Three-index conditions on a few orbitals: HBS⁺ with B–S at 3.4 Å, (7e, 8o)

The model geometry is linear, with these bond lengths in Å: B–S 1.70; B–H 1.19. From there B–S is set to 3.4 Å, the pieces moving rigidly. H is the Coulomb Hamiltonian of 7 electrons in the 8 natural orbitals of a ²B₁ CASSCF/cc-pVDZ solution, with 7 inner orbitals (5 a₁, 1 b₁, 1 b₂) kept full. This finite model is defined by its integrals in double precision, and its lower bounds say nothing about the continuum.

Orbitals (C2v labels; main atomic weights):
1 (b₂): S 3pπ
2 (a₁): σ(B–H); B 2s 43%, H 1s 39%
3 (a₁): σ(B–S); S 3p 42%, B 2p 34%
4 (b₁): S 3pπ
5 (a₁): σ*(B–S); S 3p 57%, B 2p 21%
6 (a₁): σ*(B–H); H 1s 54%, B 2p 27%
7 (b₂), 8 (b₁): B 2pπ

The determinant Φ with occupations |22210000⟩ and unpaired spins up lies at −422.2118 hartree. E is H's lowest doublet eigenvalue, in millihartree (mEh) from there, and −E will be called the correlation energy. On which orbitals must T1 and T2′ be imposed to mend the DQG lower bound?

Energy bounds are rounded outwards (lower ones down, upper ones up). The gaps and percentages that follow come from the printed numbers.

⟨H⟩ is linear in the one- and two-electron density matrices (the moments), so its minimum under conditions that every state obeys is a lower bound, here certified in interval arithmetic. The minimizing moments are called the optimum. With annihilators a, occupations n = a†a and their total N, ⟨B†B⟩ ≥ 0 for any linear combination B of monomials aa (D), a†a† (Q) or a†a (G). For aaa (T1) or a†aa (T2), the three-electron terms cancel in ⟨B†B + BB†⟩ ≥ 0. T2′ is ⟨B†B + CC†⟩ ≥ 0, where C is of type a†aa and B adds single annihilators to it. With S_z = S = 1/2, the sum rules are ⟨X(N↑ − 4)⟩ = ⟨X(N↓ − 3)⟩ = ⟨XS₊⟩ = 0 for X = 1 or a†a.

Full CI (588 ²B₁ functions) gives a state Ψ with the leading weights |22210000⟩ 0.634, |22012000⟩ 0.211, |22111000⟩ 0.133, |20210020⟩ 0.0040, |20210002⟩ 0.0039, |20210200⟩ 0.0030 and occupations 1.998, 1.960, 1.431, 1.000, 0.570, 0.015, 0.013, 0.012. Another doublet lies only about 2.1 mEh higher, so an optimum may resemble a mixture of states more than Ψ. Ψ proves E ≤ −134.371 and is numerically exact, so a lower bound's gap to that is its own slack. DQG gives E ≥ −145.70 in 0.8 s, a gap of 11.329 mEh, or 8.4% of the correlation energy.

Restricted to k orbitals, T1 and T2′ are matrices with one row for each operator, or C(2k,3) + 2k C(2k,2) + 2k rows. The DQG optimum, with (uncertified) occupations 1.758, 1.948, 1.491, 1.103, 0.624, 0.023, 0.030, 0.023, violates them by over 10⁻⁵ on 22 of the 28 pairs, 56 of the 56 triples and 70 of the 70 quadruples of orbitals. An eigenvalue is the least value of a condition's mean square over B with coefficients of norm 1. Each line below adds the conditions on one of the most violated sets to DQG, or on all sets of a size at once, as separate matrices.
orbitals | rows | lowest eigenvalue | E ≥ | DQG gap closed
{1,4} | 32 | −0.016 | −145.65 | 0.4%
{3,5} | 32 | −0.013 | −145.66 | 0.4%
{1,3,5} | 116 | −0.025 | −145.56 | 1.2%
{3,4,5} | 116 | −0.022 | −145.52 | 1.6%
{1,4,8} | 116 | −0.019 | −145.58 | 1.1%
{1,3,4,5} | 288 | −0.037 | −144.11 | 14%
{1,3,5,6} | 288 | −0.026 | −144.85 | 7.5%
{1,3,5,7} | 288 | −0.025 | −144.15 | 14%
{1,2,3,5} | 288 | −0.025 | −145.02 | 6.0%
all pairs | 896 | – | −145.09 | 5.4%
all triples | 6496 | – | −142.15 | 31%

Now grow the best of those quadruples, 1 [S 3pπ], 3 [σ(B–S)], 4 [S 3pπ] and 5 [σ*(B–S)], by adding each time the orbital that exposes the lowest eigenvalue. The DQG optimum violates T1 on the set. For B = a₄↓a₄↑a₁↓ (braces are anticommutators), {B†, B} = n₁↓n₄↑n₄↓ + (1−n₁↓)(1−n₄↑)(1−n₄↓) = 1 − n₁↓ − n₄↑ − n₄↓ + n₁↓n₄↑ + n₁↓n₄↓ + n₄↑n₄↓ has the rounded mean 0.000 in Ψ, but −0.016 in that optimum.
The DQG optimum violates T2′ on the set. For B = a†₄↑a₅↓a₃↓, {B†, B} = n₃↓(1−n₄↑)n₅↓ + (1−n₃↓)n₄↑(1−n₅↓) = n₄↑ − n₃↓n₄↑ + n₃↓n₅↓ − n₄↑n₅↓ has the mean 0.002 in Ψ, but −0.017 in that optimum. With 288 rows on {1,3,4,5} (0.7 s), E ≥ −144.11: 14% of the DQG gap is closed.

Adding orbital 2, 6, 7 or 8 would expose an eigenvalue of −0.012, −0.0044, −0.014 or −0.0099, so 7 [B 2pπ] is next. The previous optimum violates T1 on the enlarged set. Take B₁ = a₇↓a₄↓a₃↓ and B₂ = a₅↓a₄↓a₁↓.
rounded mean of | Ψ | optimum
{B₁†, B₁} = n₃↓n₄↓n₇↓ + (1−n₃↓)(1−n₄↓)(1−n₇↓) = 1 − n₃↓ − n₄↓ − n₇↓ + n₃↓n₄↓ + n₃↓n₇↓ + n₄↓n₇↓ | 0.238 | 0.191
{B₂†, B₂} = n₁↓n₄↓n₅↓ + (1−n₁↓)(1−n₄↓)(1−n₅↓) | 0.000 | 0.004
{B₁†, B₂} = [n₄↓ + (1−n₄↓)]a†₃↓a†₇↓a₅↓a₁↓ = a†₃↓a†₇↓a₅↓a₁↓ | 0.004 | 0.038
For B = B₁ − 4B₂, the last column gives ⟨B†B + BB†⟩ = 0.191 + 16×0.004 − 8×0.038 = −0.049, against 0.206 in Ψ.
The previous optimum violates T2′ on the enlarged set. For B = a†₇↑a₇↓a₁↓, {B†, B} = n₁↓(1−n₇↑)n₇↓ + (1−n₁↓)n₇↑(1−n₇↓) = n₇↑ − n₁↓n₇↑ + n₁↓n₇↓ − n₇↑n₇↓ has the rounded mean 0.000 in Ψ, but −0.007 in that optimum. With 580 rows on {1,3,4,5,7} (0.9 s), E ≥ −142.54: 28% of the DQG gap is closed.

Adding orbital 2, 6 or 8 would expose an eigenvalue of −0.011, −0.0051 or −0.014, so 8 [B 2pπ] is next. The previous optimum violates T1 on the enlarged set. Take B₁ = a₈↓a₅↓a₅↑, B₂ = a₈↓a₃↓a₃↑ and B₃ = a₈↓a₅↑a₃↓.
rounded mean of | Ψ | optimum
{B₁†, B₁} = n₅↑n₅↓n₈↓ + (1−n₅↑)(1−n₅↓)(1−n₈↓) = 1 − n₅↑ − n₅↓ − n₈↓ + n₅↑n₅↓ + n₅↑n₈↓ + n₅↓n₈↓ | 0.643 | 0.599
{B₂†, B₂} = n₃↑n₃↓n₈↓ + (1−n₃↑)(1−n₃↓)(1−n₈↓) | 0.218 | 0.180
{B₃†, B₃} = n₃↓n₅↑n₈↓ + (1−n₃↓)(1−n₅↑)(1−n₈↓) | 0.024 | 0.028
{B₁†, B₂} = [n₈↓ + (1−n₈↓)]a†₅↑a†₅↓a₃↓a₃↑ = a†₅↑a†₅↓a₃↓a₃↑ | −0.372 | −0.323
{B₁†, B₃} = −[n₅↑n₈↓ − (1−n₅↑)(1−n₈↓)]a†₅↓a₃↓ = (1 − n₅↑ − n₈↓)a†₅↓a₃↓ | −0.119 | −0.124
{B₂†, B₃} = −[n₃↓n₈↓ − (1−n₃↓)(1−n₈↓)]a†₃↑a₅↑ = (1 − n₃↓ − n₈↓)a†₃↑a₅↑ | 0.069 | 0.054
For B = 3B₁ + 4B₂ + 5B₃, the last column gives ⟨B†B + BB†⟩ = 9×0.599 + 16×0.180 + 25×0.028 − 24×0.323 − 30×0.124 + 40×0.054 = −0.341, against 0.137 in Ψ.
The previous optimum violates T2′ on the enlarged set. For B = a†₈↑a₈↓a₄↓, {B†, B} = n₄↓(1−n₈↑)n₈↓ + (1−n₄↓)n₈↑(1−n₈↓) = n₈↑ − n₄↓n₈↑ + n₄↓n₈↓ − n₈↑n₈↓ has the rounded mean 0.000 in Ψ, but −0.003 in that optimum. With 1,024 rows on {1,3,4,5,7,8} (1.5 s), E ≥ −141.37: 38% of the DQG gap is closed.

Adding orbital 2 or 6 would expose an eigenvalue of −0.012 or −0.0055, so 2 [σ(B–H)] is next. With 1,652 rows on {1,2,3,4,5,7,8} (3.6 s), E ≥ −139.78: 52% of the DQG gap is closed.

Orbital 6 [σ*(B–H)] comes last. With 2,496 rows on {1,2,3,4,5,6,7,8} (8.6 s), E ≥ −134.697: 97% of the DQG gap is closed, and 0.326 mEh (0.24% of the correlation energy) is left.

So 7 of the 8 orbitals, with 66% of the rows, bring 54% of what all 8 gain.